The ground-state spin of Fe₇ as a sulfide-bridged vertex-sharing double cubane

Sites 1, 2, 4, 5, 6 are Fe²⁺ (s = 2); sites 3, 7 are Fe³⁺ (s = 5/2). H = Σ J Sᵢ·Sⱼ over 12 bonds (model values, cm⁻¹):
J = 250 on 1–3, 2–3, 5–7, 6–7
J = 150 on 3–4, 4–7
J = 50 on 1–2, 1–4, 2–4, 4–5, 4–6, 5–6
Without diagonalizing, which total spin from 0 to 15 has the least energy E(S)? M is the total Sᶻ.

Bounds are rounded outwards (lower ones down, upper ones up). Differences and the percentage come from the printed bounds.

Lieb–Mattis fails on the loop 1–2–3–1, with its 3 antiferromagnetic bonds. A best collinear state turns 3, 7 down and frustrates 1–2, 1–4, 2–4, 4–5, 4–6, 5–6, for an energy −7700 + 2×1200 = −5300 and |M| = 5.

S(A) sums the spins on the sites A, and a ⊗ b → c gives the sizes of two spins and of their sum. In a coupled state Sᵢ acts as gᵢS(A) (projection theorem), with g = 1 at first. Joining A to B adds the energy K times the product S(A)·S(B), where K = Σ J gᵢgⱼ over the bonds between them:
  Align S(1,2) to 4: g = 1/2, inner bonds 50×4 = 200.
  Align S(4,5,6) to 6: g = 1/3, inner bonds 3×50×4 = 600.
  S(1,2) with S₃, 4 ⊗ 5/2 → 3/2: product (3.75 − 20 − 8.75)/2 = −12.5, K = 2×250×(1/2) = 250, energy −3125; g scales by (20 − 12.5)/3.75 = 2 and −1.
  S(4,5,6) with S₇, 6 ⊗ 5/2 → 7/2: product (15.75 − 42 − 8.75)/2 = −17.5, K = 150×(1/3) + 2×250×(1/3) = 650/3, energy −11375/3; g scales by (42 − 17.5)/15.75 = 14/9 and −5/9.
  S(1,2,3) with S(4,5,6,7), 3/2 ⊗ 7/2 → 5: product (30 − 3.75 − 15.75)/2 = 5.25, K = 2×50×(14/27) + 150×(−1)×(14/27) = −700/27, energy −1225/9.
So min E ≤ 200 + 600 − 3125 − 11375/3 − 1225/9 = −56275/9, with S = 5. A matrix-product state certifies E(5) ≤ −6423.2. Any sector with a lower bound above that is out.

Split H − 800M into solvable pieces, whose minima add up to a lower bound. M′ is a piece's own M:
  160 S₃·S(1,2) − 400M′ is least at 5/2 ⊗ 4 → 3/2: 160×(−12.5) − 400×(3/2) = −2600; likewise S₇·S(5,6)
  40 S₃·S(1,2,4) − 175M′ is least at 5/2 ⊗ 6 → 7/2: 40×(−17.5) − 175×(7/2) = −1312.5; likewise S₇·S(4,5,6)
  60 S₄·S(3,7) is least at 2 ⊗ 5 → 3: 60×(−12) = −720
  25 S(1,2,3,4)² − 225M′ is least at spin 7/2: 25×15.75 − 225×(7/2) = −393.75; likewise S(4,5,6,7)²
Bonds in several pieces get their full J: 160 + 50 + 40 = 250 on 1–3; 60 + 50 + 40 = 150 on 3–4 (and bonds equivalent by symmetry). The pieces' fields total 400 + 225 + 175 = 800 on 1, 2, 3, 5, 6, 7; 2×225 + 2×175 = 800 on 4. Subtract the squares' s(s+1) terms, 1337.5. The sum is −2×2600 − 2×1312.5 − 720 − 2×393.75 − 1337.5 = −10670, so at M = S, E(S) ≥ −10670 + 800S. That reaches −6423.2 at S ≈ 5.31, and excludes S ≥ 6.

A moment bound minimizes ⟨H⟩ requiring only ⟨O†O⟩ ≥ 0 for spin polynomials O of a given degree (at degree 3, scalars and vectors on connected sites), and that S² acts as S(S+1) in the moments used. Optimality adds two facts about a sector's lowest state: ⟨[H, Sᵢ·Sⱼ×Sₖ]⟩ = 0, and ⟨[O, [H, O]]⟩ ≥ 0 for O = Σ c Sᵢ·Sⱼ. Certified bounds on E(S) (costs are for S = 5), with a dash where one wasn't run:
S | multiplets | degree 1 (7 moments, <0.1 s) ≥ | degree 2 (61, <0.1 s) ≥ | + optimality (61, <0.1 s) ≥ | + degree 3 (240, 0.5 s) ≥ | trial ≤
0 | 311 | −6895.7 | −6030.3 | – | – | –
1 | 885 | −7120.4 | −6159.7 | – | – | –
2 | 1325 | −7254.9 | −6256.2 | – | – | –
3 | 1575 | −7368.5 | −6321.9 | – | – | –
4 | 1624 | −7467.1 | −6378.3 | −6377.5 | −6363.8 | −6363.5
5 | 1501 | −7553.7 | −6426.5 | −6426.1 | −6423.3 | −6423.2
6 | 1260 | −7495.6 | −5613.2 | −5609.4 | −5579.3 | −5564.2
The spins not listed are already excluded.

Degree 1 removes none; degree 2 removes S = 0 to 4. E(5) is enclosed to 0.1 cm⁻¹ (0.0016% of 6423.2). So the ground state has S = 5, as the collinear state suggests. The lowest level of another spin lies between −6363.8 + 6423.2 = 59.4 and −6363.5 + 6423.3 = 59.8 cm⁻¹ higher.

Uncertified mean ⟨Sᶻᵢ⟩ at M = S = 5 in the last relaxation (trial state in brackets): 1.74 (1.74) on {1,2,5,6}, −1.90 (−1.90) on {3,7}, 1.83 (1.83) on {4}. Over all sites they add up to M, apart from rounding.